A particle in a floor plan of 13 rectangles

A B C ·
D E F ·
G H I ·
J K L M

The columns are 4, 1, 3 and 1 wide, and the rows, from the top, 1, 4, 1 and 3 high. Bound the lowest eigenvalue λ of the continuum −∇² in the lettered region, with ψ = 0 on its walls. Where is the coarse lower bound's slack?

Bounds are rounded outwards (lower ones down, upper ones up). Gaps come from the printed bounds.

Enlarging the region lowers λ, so the enclosing 9×9 box gives λ ≥ π²(1/81 + 1/81) ≥ 0.2436. Rounding it into a disc of the same area 75 also lowers it (Faber–Krahn), so λ ≥ 2.4048²π/75 ≥ 0.2422. Along a wall-to-wall chord of length ℓ, the kinetic energy is at least π²/ℓ² per unit probability. Summed over the axis-parallel chords through a point, 1/ℓ² is 1/81 + 1/81 = 2/81 in J, K and L; 1/81 + 1/64 = 145/5184 in A, B, C, D, E, F, G, H and I; 1/81 + 1/9 = 10/81 in M. So λ ≥ 2π²/81 ≥ 0.2436.

The inscribed 8×9 rectangle ABCDEFGHIJKL gives λ ≤ 145π²/5184 ≤ 0.2761. A better trial state mixes the normalized ground states of two rectangles, each extended by zero: u₁ on ABCDEFGHIJKL (8×9, level 0.2761) and u₂ on JKLM (9×3, level 1.219). Where they overlap, (∫uᵢuⱼ, ∫∇uᵢ·∇uⱼ) is (0.350, 0.0854) for u₁u₂. These are rounded to the safe side, and ψ = 100u₁ + u₂ has ∫ψ² ≥ 10071 and ∫|∇ψ|² ≤ 2779.299, so λ ≤ 0.2760.

Hersch's method gives each shared edge its own number p, and adds p∫ψ² over that edge to the energy on one side and −p∫ψ² on the other, which changes nothing in total. Each rectangle then separates into intervals with these Robin coefficients at their ends (∞ at walls), and λ is at least the lowest rectangle's level. The table gives each interval's two coefficients and its ground state, with rounded constants and coordinates measured within the rectangle, and adds up the exact levels, each rounded down.

rectangle | x ends: ground state | y ends: ground state | level ≥
A | (∞, 0): sin(πx/8) | (−0.96, ∞): sin(0.345(1−y)) | 0.1542 + 0.1190 = 0.2732
B | (0, 0.165): cos(0.395x) | (−0.961, ∞): sin(0.341(1−y)) | 0.1563 + 0.1160 = 0.2723
C | (−0.165, ∞): sin(0.390(3−x)) | (−0.96, ∞): sin(0.345(1−y)) | 0.1523 + 0.1190 = 0.2713
D | (∞, −0.007): sin(0.388x) | (0.058, 0.96): sin(0.347(4−y) + 0.35) | 0.1506 + 0.1206 = 0.2712
E | (0.007, 0.155): cos(0.393x − 0.018) | (0.047, 0.961): sin(0.342(4−y) + 0.34) | 0.1546 + 0.1166 = 0.2712
F | (−0.155, ∞): sin(0.401(3−x)) | (0.033, 0.96): sin(0.334(4−y) + 0.33) | 0.1604 + 0.1113 = 0.2717
G | (∞, −0.013): sin(0.384x) | (0.199, −0.058): cos(0.352y − 0.52) | 0.1476 + 0.1236 = 0.2712
H | (0.013, 0.125): cos(0.365x − 0.036) | (0.202, −0.047): cos(0.372y − 0.50) | 0.1334 + 0.1382 = 0.2716
I | (−0.125, ∞): sin(0.429(3−x)) | (0.127, −0.033): cos(0.295y − 0.41) | 0.1841 + 0.0870 = 0.2711
J | (∞, −0.014): sin(0.384x) | (∞, −0.199): sin(0.352y) | 0.1471 + 0.1240 = 0.2711
K | (0.014, 0.142): cos(0.387x − 0.036) | (∞, −0.202): sin(0.348y) | 0.1501 + 0.1214 = 0.2715
L | (−0.142, 1.261): sin(0.298(3−x) + 0.23) | (∞, −0.127): sin(0.427y) | 0.0888 + 0.1825 = 0.2713
M | (−1.261, ∞): sinh(0.908(1−x)) | (∞, ∞): sin(πy/3) | −0.8251 + 1.0966 = 0.2715

Hence λ ≥ 0.2711, set by I and J. Subdividing tightens this. Each row below uses the optimal p on its grid for the lower bound, and Rayleigh–Ritz with piecewise biquadratic functions for the upper one. Graded parts grow as 1:3:5:… from both ends.

parts per side | numbers p | functions | lower | upper | gap/upper | time
1 | 18 | 37 | 0.2713 | 0.2747 | 1.2% | 7 ms
2 equal | 88 | 177 | 0.2720 | 0.2734 | 0.51% | 20 ms
4 equal | 384 | 769 | 0.27254 | 0.27314 | 0.22% | 50 ms
8 equal | 1600 | 3201 | 0.27281 | 0.27309 | 0.10% | 0.2 s
8 graded | 1600 | 3201 | 0.27293 | 0.27306 | 0.048% | 0.2 s
16 graded | 6528 | 13057 | 0.273018 | 0.273054 | 0.013% | 1.2 s

The certificate's 0.2711 closes 93% of the gap between the chords' 0.2436 and the upper bound 0.273054.

With undivided rectangles, the best p makes all 13 levels equal, and their Lagrange multipliers act as probabilities. On the best trial state the 13 inequalities have a total slack of 0.273054 − 0.2713 ≈ 0.0018. The shares, uncertified, are:

rectangle | multiplier | trial probability | slack
D | 28.9% | 29.3% | 0.1%
F | 15.7% | 15.7% | 0.8%
E | 13.9% | 14.0% | 0.2%
J | 9.6% | 9.7% | 0.1%
G | 9.5% | 9.6% | 0.1%
L | 6.5% | 6.0% | 77.5%
I | 5.6% | 5.4% | 9.6%
K | 4.7% | 4.8% | 0.2%
H | 4.7% | 4.6% | 0.7%
M | 0.1% | <0.1% | 10.7%
the other three together | 0.8% | 0.9% | <0.1%